TM gap above band 4 of a hexagonal photonic crystal of round rods, with plane group p31m

Light in the plane of an infinite crystal obeys −∇²E = (2πν)² εE, for the field perpendicular to the plane, where ν is 1 over the vacuum wavelength. The cell is spanned by two unit vectors 120° apart. With centres in fractional coordinates, ε = 4 in a disc of radius 0.15 centred at (0, 0); ε = 4 in discs of radius 0.12 centred at (0, 0.6), (0.4, 0.4) and (0.6, 0); and ε = 1 elsewhere. Bound max ν₄(k) and min ν₅(k) over the Brillouin zone.

Bounds, including that on |k|, are rounded outwards (lower ones down, upper ones up). So are the percentages that bound gap/midgap, which come from the printed bounds on ν.

Wave vectors are listed in the reciprocal basis, so exp(2πi G·r) is periodic for integers G = (h, j), and |G|² = (4/3)[h² + hj + j²]. The discs fill f = π×0.15²/(√3/2) ≈ 0.08162 and 3×π×0.12²/(√3/2) ≈ 0.1567 of the cell. So ε has mean 1.715 and Fourier coefficients 3 × Σ f F S, where F = 2J₁(x)/x at x = 2π|G| × radius, and S is the mean of exp(−2πi G·r) over the centres. These are the first few, with each entry calculated from unrounded values:

G | G² | x | F | S | coefficient
(1, 0) | 4/3 | 1.09, 0.87 | 0.859, 0.908 | 1, −0.206 | 0.122
(1, 1) | 4 | 1.88, 1.51 | 0.617, 0.741 | 1, −0.436 + 0.709i | −0.001 + 0.247i
(2, 0) | 16/3 | 2.18, 1.74 | 0.514, 0.666 | 1, 0.539 | 0.295
(2, 1) | 28/3 | 2.88, 2.30 | 0.266, 0.468 | 1, −0.064 − 0.438i | 0.051 − 0.096i
(3, 0) | 12 | 3.26, 2.61 | 0.144, 0.358 | 1, 0.539 | 0.126
(2, 2) | 16 | 3.77, 3.02 | 0.013, 0.221 | 1, −0.064 − 0.438i | −0.003 − 0.045i
(3, 1) | 52/3 | 3.92, 3.14 | −0.019, 0.182 | 1, −0.436 + 0.709i | −0.042 + 0.061i

Write [g] for a function's matrix in the kept plane waves. Ritz's method, with [ε], gives upper bounds. By Cauchy–Schwarz, multiplication by a positive g is at least the operator that is [1/g]⁻¹ on those waves and 0 on the rest. Apply that to g = c − ε, with a constant c > 4. The omitted waves then decouple and see ε = c. So replacing [ε] by c − [1/g]⁻¹ gives lower bounds, so long as each omitted wave has |k + G|² ≥ cν².

Symmetry and time reversal leave 1/12 of the zone, a triangle with corners Γ = (0, 0), M = (1/2, 0) and K = (1/3, 1/3). There |k| ≤ 0.6667, so c = (least omitted |G| − 0.6667)²/1.15², rounded down, serves up to ν = 1.15. Where a coarse search puts the edges:

waves | next G² | c | ν₄ at K | ν₅ at (1/12, 1/12) | time
13 | 16/3 | 2.04 | ≤ 0.864, no lower bound | ≤ 1.009, no lower bound | 4 ms
43 | 52/3 | 9.24 | [0.820, 0.836] | [0.964, 0.990] | 8 ms
121 | 48 | 29.6 | [0.8315, 0.8338] | [0.9816, 0.9845] | 47 ms
349 | 388/3 | 86.6 | [0.83300, 0.83341] | [0.98350, 0.98403] | 0.7 s

With 349 waves, the symmetry points and corners have:

k | vacuum ν² | ν₄ | ν₅
Γ | 0, 4/3 (×6) | [0.753, 0.755] | [0.993, 0.995]
M | 1/3 (×2), 1 (×2), 7/3 (×4) | [0.763, 0.765] | [1.037, 1.039]
K | 4/9 (×3), 16/9 (×3) | [0.833, 0.834] | [1.080, 1.081]

The quadratic form is convex in k. So on a triangle, the top Ritz value in the centre's four lowest states is greatest at a corner, and bounds ν₄ from above. Five triangles give ν₄ ≤ 0.8553:

corners | its ν there
Γ, M, (1/6, 1/6) | 0.8233, 0.7964, 0.8105
(1/6, 1/6), (1/3, 1/12), (1/4, 1/4) | 0.8012, 0.7959, 0.8259
(1/4, 1/4), (1/3, 1/12), K | 0.8232, 0.8019, 0.8486
(1/3, 1/12), (5/12, 1/6), K | 0.7955, 0.8120, 0.8553
(1/3, 1/12), M, (5/12, 1/6) | 0.7862, 0.7677, 0.8160

For ν₅, take the lower-bound form, replace it by its tangent in k at the centre, and add a large penalty, of rank four, on its own four lowest states there. The least eigenvalue is then at most ν₅², and concave in k, so it's least at a corner. Five triangles give ν₅ ≥ 0.9696:

corners | its ν there
Γ, (1/8, 0), (1/12, 1/12) | 0.9815, 0.9815, 0.9787
(1/12, 1/12), (1/4, 0), (1/6, 1/6) | 0.9754, 0.9835, 0.9877
(1/8, 0), (1/4, 0), (1/12, 1/12) | 0.9818, 0.9855, 0.9760
(1/6, 1/6), M, K | 0.9729, 1.0104, 1.0494
(1/4, 0), M, (1/6, 1/6) | 0.9869, 1.0228, 0.9696

Now bisect the worst cell repeatedly, each half keeping its parent's bound if that is better.

triangles | max ν₄ ≤ | min ν₅ ≥ | gap/midgap ≥ | time
1 + 1 | 0.8787 | 0.8844 | 0.6% | 0.2 s
5 + 5 | 0.8553 | 0.9696 | 12.5% | 1.6 s
20 + 20 | 0.8336 | 0.9814 | 16.2% | 6.4 s
80 + 80 | 0.8335 | 0.9833 | 16.4% | 29 s

So 0.8335 < ν < 0.9833 has no TM mode. Conversely ν₄ ≥ 0.8330 at K and ν₅ ≤ 0.9839 at (3/32, 3/32), which encloses both edges and limits the ratio to 16.7%. Before rounding, the cutoff's uncertainty in those two levels makes up nearly all of the enclosures' combined width. Those two Ritz states hold 86% and 41% of their electric energy where ε = 4.

TE modes fill this gap: band 2 runs from below 0.512 at M to above 0.91 at Γ and band 4 runs from below 0.894 at M to above 1.102 at K.

With 151 waves and other sizes:

radius | max ν₄ | min ν₅
0.135, 0.105 | [0.870, 0.874] | [1.027, 1.031]
0.145, 0.115 | [0.843, 0.847] | [0.996, 1.001]
0.155, 0.125 | [0.819, 0.822] | [0.963, 0.968]
0.165, 0.135 | [0.798, 0.801] | [0.929, 0.934]

Raising ε anywhere lowers every frequency, so 0.874 < ν < 0.929 stays free of TM modes even if each radius errs independently by up to 0.015.